Effective mass along ∇y from the ground state's density, in a rectangular lattice with plane group pm

In the infinite continuum, H = −∇² + (∇²√ρ)/√ρ has ground state √ρ, where

ρ = 1 + 0.3 C₁ + 0.15 C₂ − 0.25 C₃
C₁ = cos x
C₂ = sin y
C₃ = cos x cos y

The coordinates are the phases of the reciprocal basis vectors, in which ∇² = ∂x² + 1.5∂y². For small k along ∇y the lowest band is φ|k|². Bound φ = m/m*, which is also a mean-field condensate's superfluid fraction at this density.

Bounds are rounded outwards (lower ones down, upper ones up). Percentages come from the printed numbers.

For periodic u, the state √ρ exp(iκ(y + u)) has energy κ²J, where J = ⟨ρ|∇(y + u)|²⟩ is a mean over the cell. The best u is exact to order κ², so φ = min J/1.5. Subdividing the cell proves 0.4 ≤ ρ ≤ 1.6, so φ ≥ 0.4. By Cauchy–Schwarz, any conserved current also gives a lower bound. A uniform one gives φ ≥ 1/⟨1/ρ⟩ ≥ 0.91, and straight streamlines (Leggett) the mean of each line's harmonic mean, φ ≥ 0.97. At fixed y, ρ averages to 1 + 0.15 sin y, so the best u(y) gives the harmonic mean of that, φ ≤ 0.989.

Any u has a residual r = ∇·ρ∇(y + u), and correcting it would lower J by exactly ⟨r (−∇·ρ∇)⁻¹ r⟩. Replacing ρ there by its extremes puts the minimum between J − R/0.4 and J − R/1.6, where R = ⟨r (−∇²)⁻¹ r⟩. These nine waves are needed, with −∇²f = tf:

wave | t | mean square
f₁ = cos y | 1.5 | 1/2
f₂ = cos x sin y | 2.5 | 1/4
f₃ = cos x | 1 | 1/2
f₄ = sin y | 1.5 | 1/2
f₅ = cos x cos y | 2.5 | 1/4
f₆ = cos 2x sin y | 5.5 | 1/4
f₇ = sin 2y | 6 | 1/2
f₈ = cos x cos 2y | 7 | 1/4
f₉ = cos 2x sin 2y | 10 | 1/4

∇y·∇C₁ = 0, ∇y·∇C₂ = 1.5 f₁ and ∇y·∇C₃ = −1.5 f₂. So u = 0 has r = 0.225 f₁ + 0.375 f₂ and R = 0.225²×(1/2)/1.5 + 0.375²×(1/4)/2.5 ≈ 0.03094, giving 0.948 ≤ φ ≤ 0.988, which gains nothing from below. Next vary u in f₁ and f₂.

−∇·(C₁∇f₁) = (3/2) f₅
−∇·(C₂∇f₁) = (3/2) f₇
−∇·(C₃∇f₁) = (3/2) f₈
−∇·(C₁∇f₂) = (3/4) f₄ + (7/4) f₆
−∇·(C₂∇f₂) = (1/2) f₃ − 2 f₈
−∇·(C₃∇f₂) = (3/4) f₇ + (5/4) f₉

With coefficients c₁ and c₂, J = 1.5 − 0.225 c₁ − 0.1875 c₂ + 0.75 c₁² + 0.625 c₂². Near its minimum, u = 0.15 f₁ + 0.15 f₂ has J ≈ 1.46906 and
r = −0.01125 f₃ − 0.03375 f₄ − 0.0675 f₅ − 0.07875 f₆ − 0.005625 f₇ + 0.10125 f₈ + 0.046875 f₉.
Then R ≈ 0.00160 (its largest parts being 28% from f₅, 24% from f₄ and 23% from f₈), so 0.9767 ≤ φ ≤ 0.9788. The best u has the symmetry of ∇y·∇ρ, and all such waves up to a cutoff give:

symmetrized waves in u | J/1.5 ≤ | φ ≥ | φ ≤ | width/(1 − φ) | time
5 with t ≤ 2.5 | 0.97876 | 0.97747 | 0.97844 | 4.4% | 5 ms
13 with t ≤ 9 | 0.97824 | 0.97805 | 0.97820 | 0.69% | 1 ms
30 with t ≤ 22 | 0.9781511 | 0.9781484 | 0.9781504 | 0.0092% | 1 ms
69 with t ≤ 49.5 | 0.97814970 | 0.97814969 | 0.97814970 | 4.6×10⁻⁵% | 6 ms

So 1.02233840 ≤ m*/m ≤ 1.02233842. Second order in ρ − 1 gives 1 − 0.03094/1.5, which is provably too high, by about 5.6% of 1 − φ. Along ∇x, φ lies in [0.9461, 0.9462], so that direction is heavier.

Changing the modulation gives:

ρ | second order | certified φ
1 + 0.15 C₁ + 0.075 C₂ − 0.125 C₃ | 0.9948 | [0.9947, 0.9948]
1 + 0.15 C₂ − 0.25 C₃ | 0.9794 | [0.9790, 0.9791]
1 + 0.3 C₁ − 0.25 C₃ | 0.9906 | [0.9900, 0.9901]
1 + 0.3 C₁ + 0.15 C₂ | 0.9888 | [0.9883, 0.9884]